Closed-form bounds for a benzenoid C₂₈H₁₆ hydrocarbon of seven rings in the Hubbard model

The molecule is C₂₈H₁₆, with the SMILES c1ccc2c(c1)ccc1c2cc2ccc3cccc4c5ccccc5c1c2c34. Its 28 carbons, numbered in that order, have one π orbital each, and the 34 bonds are 1–2–3–4–5–6, 7–8–…–28, 1–6, 4–10, 5–7, 9–26, 12–27, 15–28, 19–28 and 20–25. The Hamiltonian is H = −t Σ hᵢⱼ + U Σ nᵢ↑nᵢ↓, where hᵢⱼ = Σσ (c†ᵢσ cⱼσ + h.c.) hops along a bond. Here t = 1 and U = 1, so energies are in units of t.

We bracket E₀, the lowest energy of this finite lattice model with 28 π electrons, from the bond graph and its spectrum. Working figures are rounded, while bounds come from interval arithmetic.

Bounds are rounded outwards (lower ones down, upper ones up), and working figures to the nearest. Gaps and percentages come from the printed bounds, and a percentage after “at least” is rounded down.

The graph is bipartite, with the 14 atoms 1, 3, 5, 8, 10, 12, 14, 16, 18, 20, 22, 24, 26 and 28 on one sublattice and 14 on the other, so by Lieb's theorem the ground state has spin 0. Its adjacency matrix A has no zero eigenvalues, and the eigenvalues are ±x, where y = x² solves y¹⁴ − 34y¹³ + 509y¹² − … + 729 = 0. So x = 2.6399, 2.3573, 2.1048, 1.9771, 1.6516, 1.4781, 1.4504, 1.3147, 1.1012, 1 (twice), 0.7554, 0.6657 and 0.4044. Dropping the repulsion gives E₀ ≥ −2Σx ≥ −39.802.

Langer and Mattis's bound splits H − 7 by spin, into two copies of Tσ + 0.25Σsᵢ(nᵢσ − ½), where Tσ is one spin's hopping and sᵢ = 2nᵢ,−σ − 1 = ±1 is conserved. With s the diagonal matrix of those signs, each is at least −½tr√(A² + 0.0625 − 0.25(As + sA)). Changing sign on one sublattice reverses only the last term, so by concavity it can be dropped:
E₀ ≥ 7 − tr√(A² + 0.0625) ≈ 7 − 2(2.6517 + 2.3705 + 2.1196 + 1.9928 + 1.6704 + 1.4991 + 1.4718 + 1.3383 + 1.1292 + 2×1.0308 + 0.7957 + 0.7111 + 0.4754) = −33.5744, and the certified bound is E₀ ≥ −33.575.

Counting closed walks avoids the eigenvalues. From tr A² = 68, Jensen's inequality gives E₀ ≥ 7 − 28√(17/7 + 0.0625) ≥ −37.193. The graph has 34 bonds, 52 two-bond paths, 82 three-bond paths, 12 three-armed stars and seven 6-cycles, so tr A⁴ = 2×34 + 4×52 = 276 and tr A⁶ = 2×34 + 12×52 + 6×82 + 12×12 + 12×7 = 1412. The Gauss rule with these moments of y = x² has nodes at the roots of 97y² − 649y + 620, 1.1545 and 5.5362, with weights 19.8586 and 8.1414. It can only overestimate √(y + 0.0625), whose fourth derivative is negative, so E₀ ≥ −34.172, which recovers 83% of the 3.618 that Jensen lost.

From above, the free determinant has double occupancy 1/4 on each atom, so E₀ ≤ 7 − 2Σx ≤ −32.801.

The free determinant Φ can also be mixed with Σ(nᵢ↑ − ½)(nᵢ↓ − ½)Φ. Φ's bond orders pᵢⱼ = (sign A)ᵢⱼ run from 0.433 on 19–20 to 0.778 on 13–14. Before rounding, they have Σp⁴ = 4.633 over all pairs and Σp³ = 7.264 over bonds. By Wick's theorem the new state has norm² v = (28 + 2×4.633)/16 = 2.329, and lies (39.801 + 2×7.264)/(4v) = 5.832 above Φ. This two-state mixture has about −32.801 + 2.916 − √(2.916² + v), and gives E₀ ≤ −33.176.

With the two-state mixture, −33.575 ≤ E₀ ≤ −33.176, a gap of 1.2% of that state's binding energy from separate atoms. A matrix-product state of bond dimension 200 reaches −33.190, so at least 3% of that gap is on the upper side. The ground state is also a trial state at any other U′, with energy E₀ + (U′ − 1)D, where D = Σ⟨nᵢ↑nᵢ↓⟩. Langer and Mattis's bound is −39.802 at U′ = 0 and −28.707 at U′ = 2, so (−28.707 + 33.190)/1 ≤ D ≤ (−33.190 + 39.802)/1. The mean double occupancy D/28 therefore lies between 0.160 and 0.237.